A ferromagnet with one antiferromagnetic bond on a graph of six sites and ten bonds

For spins ½, Dᵢⱼ = 1/4 − Sᵢ·Sⱼ projects a pair on its singlet. Up to which K is the polarized state, of energy 0, a ground state?
  (a) H = D₁₂ + D₁₃ + 3D₂₄ + D₂₅ + D₃₄ + D₃₅ + D₃₆ + 2D₄₅ + 3D₄₆ − K·D₅₆
  (b) H = 4D₁₂ + 3D₁₃ + 2D₂₄ + 2D₂₅ + 2D₃₄ + 2D₃₅ + 3D₄₅ + 4D₄₆ + 4D₅₆ − K·D₃₆
  (c) H = 4D₁₂ + 4D₁₃ + 2D₂₄ + 2D₂₅ + 2D₃₄ + 2D₃₅ + 4D₃₆ + D₄₅ + 4D₅₆ − K·D₄₆
  (d) H = D₁₂ + D₁₃ + D₂₄ + D₂₅ + D₃₄ + D₃₅ + D₃₆ + D₄₅ + D₄₆ − K·D₅₆

Bounds are rounded outwards (lower ones down, upper ones up).

(a) By the octopus inequality of Caputo, Liggett and Richthammer, a star of positive couplings obeys Σᵢ JᵢDₖᵢ ≥ Σ JᵢJⱼDᵢⱼ/ΣJ, summed over the pairs of its ends, just as a star of conductances equals a mesh. Remove sites 1, 2, 3 and 4 in turn:
  D₁₂ + D₁₃ ≥ (1/2)D₂₃
  (1/2)D₂₃ + 3D₂₄ + D₂₅ ≥ (1/3)D₃₄ + (1/9)D₃₅ + (2/3)D₄₅, making (4/3)D₃₄, (10/9)D₃₅ and (8/3)D₄₅
  (4/3)D₃₄ + (10/9)D₃₅ + D₃₆ ≥ (40/93)D₄₅ + (12/31)D₄₆ + (10/31)D₅₆, making (96/31)D₄₅ and (105/31)D₄₆
  (96/31)D₄₅ + (105/31)D₄₆ ≥ (3360/2077)D₅₆, making (130/67)D₅₆
So H ≥ (130/67 − K)D₅₆, whatever the number of flipped spins.

One flipped spin with amplitudes cᵢ has 2⟨ψ|Dᵢⱼ|ψ⟩ = (cᵢ − cⱼ)². Take the network's voltages, in reverse order: c₅ = 67, c₆ = 0,
  c₄ = (32c₅ + 35c₆)/67 = 32
  c₃ = (12c₄ + 10c₅ + 9c₆)/31 = 34
  c₂ = (6c₄ + 2c₅ + c₃)/9 = 40
  c₁ = (c₂ + c₃)/2 = 37
Then 2⟨ψ|H|ψ⟩ = 3² + 3² + 3·8² + 27² + 2² + 33² + 34² + 2·35² + 3·32² − 67²K = 8710 − 4489K. The threshold is exactly K = 130/67 ≈ 1.9403.

Subtracting the mean of c leaves this unchanged, and makes the squared norm 9638 − 210²/6 = 2288. At K = 2, then, the ground-state energy is at least 130/67 − 2 = −4/67 ≥ −0.0598 and at most (8710 − 8978)/(2·2288) = −67/1144 ≤ −0.0585. Numerically (uncertified) it is −0.059.

(b) Remove sites 1, 2, 4 and 5 in turn:
  4D₁₂ + 3D₁₃ ≥ (12/7)D₂₃
  (12/7)D₂₃ + 2D₂₄ + 2D₂₅ ≥ (3/5)D₃₄ + (3/5)D₃₅ + (7/10)D₄₅, making (13/5)D₃₄, (13/5)D₃₅ and (37/10)D₄₅
  (13/5)D₃₄ + (37/10)D₄₅ + 4D₄₆ ≥ (481/515)D₃₅ + (104/103)D₃₆ + (148/103)D₅₆, making (364/103)D₃₅ and (560/103)D₅₆
  (364/103)D₃₅ + (560/103)D₅₆ ≥ (7280/3399)D₃₆, making (104/33)D₃₆
So H ≥ (104/33 − K)D₃₆.

The voltages are c₃ = 33, c₆ = 0,
  c₅ = (13c₃ + 20c₆)/33 = 13
  c₄ = (26c₃ + 37c₅ + 40c₆)/103 = 13
  c₂ = (7c₄ + 7c₅ + 6c₃)/20 = 19
  c₁ = (4c₂ + 3c₃)/7 = 25
Then 2⟨ψ|H|ψ⟩ = 4·6² + 3·8² + 2·6² + 2·6² + 2·20² + 2·20² + 4·13² + 4·13² − 33²K = 3432 − 1089K. The threshold is exactly K = 104/33 ≈ 3.1515.

The squared norm becomes 2413 − 103²/6 = 3869/6. At K = 4, then, the ground-state energy is at least 104/33 − 4 = −28/33 ≥ −0.8485 and at most (3432 − 4356)/(2·(3869/6)) = −2772/3869 ≤ −0.7164. Numerically it is −0.739.

(c) Remove sites 1, 2, 3 and 5 in turn:
  4D₁₂ + 4D₁₃ ≥ 2D₂₃
  2D₂₃ + 2D₂₄ + 2D₂₅ ≥ (2/3)D₃₄ + (2/3)D₃₅ + (2/3)D₄₅, making (8/3)D₃₄, (8/3)D₃₅ and (5/3)D₄₅
  (8/3)D₃₄ + (8/3)D₃₅ + 4D₃₆ ≥ (16/21)D₄₅ + (8/7)D₄₆ + (8/7)D₅₆, making (17/7)D₄₅ and (36/7)D₅₆
  (17/7)D₄₅ + (36/7)D₅₆ ≥ (612/371)D₄₆, making (148/53)D₄₆
So H ≥ (148/53 − K)D₄₆.

The voltages are c₄ = 53, c₆ = 0,
  c₅ = (17c₄ + 36c₆)/53 = 17
  c₃ = (2c₄ + 2c₅ + 3c₆)/7 = 20
  c₂ = (c₄ + c₅ + c₃)/3 = 30
  c₁ = (c₂ + c₃)/2 = 25
Then 2⟨ψ|H|ψ⟩ = 4·5² + 4·5² + 2·23² + 2·13² + 2·33² + 2·3² + 4·20² + 36² + 4·17² − 53²K = 7844 − 2809K. The threshold is exactly K = 148/53 ≈ 2.7925.

The squared norm becomes 5023 − 145²/6 = 9113/6. At K = 3, then, the ground-state energy is at least 148/53 − 3 = −11/53 ≥ −0.2076 and at most (7844 − 8427)/(2·(9113/6)) = −1749/9113 ≤ −0.1919. Numerically it is −0.192.

(d) Remove sites 1, 2, 3 and 4 in turn:
  D₁₂ + D₁₃ ≥ (1/2)D₂₃
  (1/2)D₂₃ + D₂₄ + D₂₅ ≥ (1/5)D₃₄ + (1/5)D₃₅ + (2/5)D₄₅, making (6/5)D₃₄, (6/5)D₃₅ and (7/5)D₄₅
  (6/5)D₃₄ + (6/5)D₃₅ + D₃₆ ≥ (36/85)D₄₅ + (6/17)D₄₆ + (6/17)D₅₆, making (31/17)D₄₅ and (23/17)D₄₆
  (31/17)D₄₅ + (23/17)D₄₆ ≥ (713/918)D₅₆, making (61/54)D₅₆
So H ≥ (61/54 − K)D₅₆.

The voltages are c₅ = 54, c₆ = 0,
  c₄ = (31c₅ + 23c₆)/54 = 31
  c₃ = (6c₄ + 6c₅ + 5c₆)/17 = 30
  c₂ = (2c₄ + 2c₅ + c₃)/5 = 40
  c₁ = (c₂ + c₃)/2 = 35
Then 2⟨ψ|H|ψ⟩ = 5² + 5² + 9² + 14² + 1² + 24² + 30² + 23² + 31² − 54²K = 3294 − 2916K. The threshold is exactly K = 61/54 ≈ 1.1296.

The squared norm becomes 7602 − 190²/6 = 4756/3. At K = 2, then, the ground-state energy is at least 61/54 − 2 = −47/54 ≥ −0.8704 and at most (3294 − 5832)/(2·(4756/3)) = −3807/4756 ≤ −0.8004. Numerically it is −0.827.